Random springs in a harmonic rhombic chain: the zero-point energy

Atoms of mass 1 (A) and 2 (B) on the infinite rhombic chain (each hub A is linked to the next through two B sites in parallel) have one displacement x each. An A site (1/3 of all) has 4 neighbours, and a B site has 2 neighbours. A bond costs ½K(x_i − x_j)², with K = 1, and each site has a tether 2x². Independently, with probability 1/5, each bond has its stiffness multiplied by 4.
Bound the quantum ground-state energy per atom, e, with ħ = 1.

Bounds and ranges, including those in percent, are rounded outwards (lower ends down, upper ends up). Gaps and other percentages come from the printed bounds.

Let ξ = 1 or 4 be the factor on a bond's stiffness, so that ξ_k = ⟨ξᵏ⟩ = 1.6, 4, 13.6, 52. With D the force-constant matrix in mass-weighted coordinates, e = ½ tr √D per atom. This is 1.040983 to 1.040984 if every ξ = 1, and 1.520900 to 1.520901 if every ξ = 4. It is jointly concave in the ξ's and, as a trace norm, jointly convex in their square roots. By Jensen's inequality, the uniform crystal with ξ = 1.6 gives e ≤ 1.1554, and that with ξ = 1.44 = ⟨√ξ⟩² gives e ≥ 1.1261. Raising one ξ lowers D^(−1/2), and with it the slope of e in any other, so e is also concave in the probability. Two pure domains thus give e ≥ 4/5 × 1.040983 + 1/5 × 1.520900 ≥ 1.1369.

At most μ₀ = 1 mode per atom can have ω > 0. The moments μ_k = tr Dᵏ per atom are sums over closed walks on the springs. Staying on one has the weight K(1/m_i + 1/m_j), and stepping to another at the same atom ±K/m (a tether is a spring with one end fixed). Using one bond j times brings a factor ξ_j:
μ₁ = 8/3 + 2ξ₁ = 88/15
μ₂ = 8 + (40/3)ξ₁ + 3ξ₂ + (13/3)ξ₁² = 3932/75
μ₃ = 80/3 + 72ξ₁ + 30ξ₂ + 50ξ₁² + (9/2)ξ₃ + (39/2)ξ₁ξ₂ + 8ξ₁³ = 228238/375
μ₄ = 96 + (1088/3)ξ₁ + (632/3)ξ₂ + 392ξ₁² + 60ξ₃ + (860/3)ξ₁ξ₂ + 128ξ₁³ + (27/4)ξ₄ + 39ξ₁ξ₃ + (283/12)ξ₂² + 68ξ₁²ξ₂ + (26/3)ξ₁⁴ = 8027.4992

Now 2e sums ω over the modes, and μ_k sums ω²ᵏ. By Hölder's inequality, e ≤ ½√(μ₀μ₁) ≤ 1.2111 and e ≥ ½√(μ₁³/μ₂) ≥ 0.9812. Polynomials that are nonnegative for ω ≥ 0 and have no odd power beyond ω, summed over the modes, do better:
(ω − 2)²(ω − 3.5)²(ω² + 11ω + 37.25) = ω⁶ − 39.5ω⁴ + 850.3125ω² − 2329.25ω + 1825.25 ≥ 0, so 4658.5e ≤ 1825.25μ₀ + 850.3125μ₁ − 39.5μ₂ + μ₃, or e ≤ 1.1488.
ω(ω − 2)²(ω − 4)²(11ω³ + 132ω² + 556ω + 864) = 11ω⁸ − 456ω⁶ + 6576ω⁴ − 47360ω² + 55296ω ≥ 0, so 110592e ≥ 47360μ₁ − 6576μ₂ + 456μ₃ − 11μ₄, or e ≥ 1.1060.

Such polynomials with n double roots need the moments up to μ_2n, and the best roots are Gauss nodes. The moments are exact, from an expansion in the fluctuations of ξ with the listed number of terms.
n | μ_2n/μ_(2n−1) | terms | e ≥ | e ≤ | gap/upper bound | seconds from n − 1 to n
2 | 13.2 | 112 | 1.113 | 1.148 | 3.0% | 0.003
3 | 14.9 | 476 | 1.1388 | 1.1445 | 0.50% | 0.005
4 | 16.0 | 1818 | 1.14276 | 1.14402 | 0.11% | 0.01
5 | 17.0 | 6394 | 1.14354 | 1.14394 | 0.035% | 0.04
6 | 17.8 | 21550 | 1.143820 | 1.143916 | 0.0084% | 0.2
8 | 19.1 | 230603 | 1.143907 | 1.143912 | 0.00044% | 1
In all, 1.143907 ≤ e ≤ 1.143912.

The random mixture lies 0.610% to 0.611% above two pure domains. At other probabilities, with n = 9:
probability | μ₁ | μ₂ | e ≥ | e ≤ | excess over domains
0.1 | 79/15 | 12047/300 | 1.092892 | 1.092893 | 0.359% to 0.360%
0.25 | 37/6 | 2825/48 | 1.169088 | 1.169090 | 0.699% to 0.701%
0.5 | 23/3 | 1127/12 | 1.291696 | 1.291698 | 0.839% to 0.840%
0.75 | 55/6 | 6425/48 | 1.408923 | 1.408926 | 0.571% to 0.572%
0.9 | 151/15 | 48047/300 | 1.476730 | 1.476732 | 0.259% to 0.260%